A moment hierarchy for spins 1 on a polyhedron of 6 triangles and 6 pentagons

All 14 sites have spin s = 1. H = Σ J Sᵢ·Sⱼ over 24 bonds:
J = 1 on the path 1–2–…–14, 1–7, 1–9, 2–5, 3–5, 3–10, 4–14, 6–13, 7–9, 8–12, 11–13, 11–14
It has 4,782,969 states and 12 site symmetries. Enclose its ground-state energy E₀.

Bounds are rounded outwards (lower ones down, upper ones up). Gaps and percentages come from the printed bounds.

Luttinger–Tisza. As a matrix, J + diag(μ) ⪰ 0 for μ = 2.04 on {1,2,4,8,12,14}, 2.24 on {3,5,7,9,11,13} and 2.44 on {6,10}. Then H + ½Σ μSᵢ² is a sum of squares, and E₀ ≥ −½Σ μ s(s+1) = −½(6×2.04×2 + 6×2.24×2 + 2×2.44×2) ≥ −30.560. With s² instead, unentangled states have ⟨H⟩ ≥ −15.280.

Or split H into solvable pieces and their symmetry images, and add up the minima. S(A) sums the spins on the sites A:
  0.5 S₁·S(2,7,9) ≥ −0.5×1×(3 + 1) = −2 [6 images]
  S₆·S(5,7,13) ≥ −1×(3 + 1) = −4; likewise S₁₀·S(3,9,11)
  0.25 S(1,7,9)² ≥ 0; likewise S(2,3,5)², S(3,4,5)², S(7,8,9)², S(11,12,13)² and S(11,13,14)²
Pairs in several pieces get their full J: 2×0.5 = 1 on 1–2, 1–7, 3–5 (and pairs equivalent by symmetry). Subtract the squares' s(s+1) terms, 4.5×2 = 9. So E₀ ≥ −6×2 − 2×4 − 9 = −29. Luttinger–Tisza's optimum would make S₆·S(5,7,13) ≈ −4.86, below its minimum.

Singlets on 1–7, 2–5, 3–4, 6–13, 8–12, 9–10, 11–14 give E₀ ≤ −7×2 = −14.

Matrix-product states of spin 0 keeping 10, 30, 100 and 300 multiplets (4 s) certify E₀ ≤ −20.639, −21.094, −21.142 and −21.143. From below, minimize ⟨H⟩ over moments that obey ⟨O†O⟩ ≥ 0 for O in a growing span of operators, and two commutator conditions that any ground state meets. Quadratics are Sᵢ·Sⱼ, Sᵢ×Sⱼ and the symmetric traceless tensors SᵢᵃSⱼᵇ (also with i = j). Gaps are relative to the best trial energy, −21.143:
  the identity and the 14 spins, which is Luttinger–Tisza with the best μ (14 moments, <0.1 s): E₀ ≥ −30.464, gap 44%
  + quadratics on the 24 bonds (133 moments, <0.1 s): E₀ ≥ −22.806, gap 7.9%
  + quadratics on 63 pairs within distance 2 (383 moments, 0.3 s): E₀ ≥ −22.512, gap 6.5%
  + quadratics on all 91 pairs (426 moments, 0.5 s): E₀ ≥ −22.225, gap 5.1%
  + ⟨[H, Sᵢ·Sⱼ×Sₖ]⟩ = 0 (426 moments, 0.6 s): E₀ ≥ −22.201, gap 5.0%
  + ⟨[O†, [H, O]]⟩ ≥ 0 (426 moments, 2 s): E₀ ≥ −21.986, gap 4.0%
  + Sᵢ(Sⱼ·Sₖ) and Sᵢ·Sⱼ×Sₖ on connected sites (1867 moments, 8 s): E₀ ≥ −21.602, gap 2.2%
So −1.5430 ≤ E₀/14 ≤ −1.5102. Entanglement gains at least −15.28 + 21.143 = 5.863, and the enclosure's width, 0.459, is 7.8% of that.

The quadratics gain 8.239 in reaching −22.225. That bound falls to −22.903 (8% of the gain lost) without Sᵢ·Sⱼ, falls to −26.492 (52% of the gain lost) without Sᵢ×Sⱼ and falls to −22.302 (under 1% of the gain lost) without the tensors.

Uncertified mean ⟨Sᵢ·Sⱼ⟩ in the last relaxation (trial state in brackets), for 60 of the 91 pairs:
  distance 1: −1.341 (−1.311) on 3 pairs like 1–2, −0.851 (−0.825) on 12 pairs like 1–7, −0.237 (−0.273) on 3 pairs like 3–5, −1.109 (−1.083) on 6 pairs like 3–10
  distance 2: 0.398 (0.362) on 12 pairs like 1–3, 0.056 (0.056) on 12 pairs like 1–6, 0.711 (0.682) on 3 pairs like 1–8
  distance 3: −0.402 (−0.372) on 6 pairs like 1–4
  distance 4: 0.129 (0.080) on 3 pairs like 1–14
The pieces' gap of 37% arises as the trial state's unrounded correlations give 0.5 S₁·S(2,7,9) ≈ −1.48 against −2, S₆·S(5,7,13) ≈ −3.25 against −4 and 0.25 S(1,7,9)² ≈ 0.54 against 0.

With ⟨H⟩ at most the trial energy, quadratics and commutators certify that in any ground state ⟨Sᵢ·Sⱼ⟩, averaged over the 3 pairs like 3–5, is in [−1.118, 0.822], which leaves its sign open. Likewise S(S+1) ≤ 4.7, so the total spin is at most 1.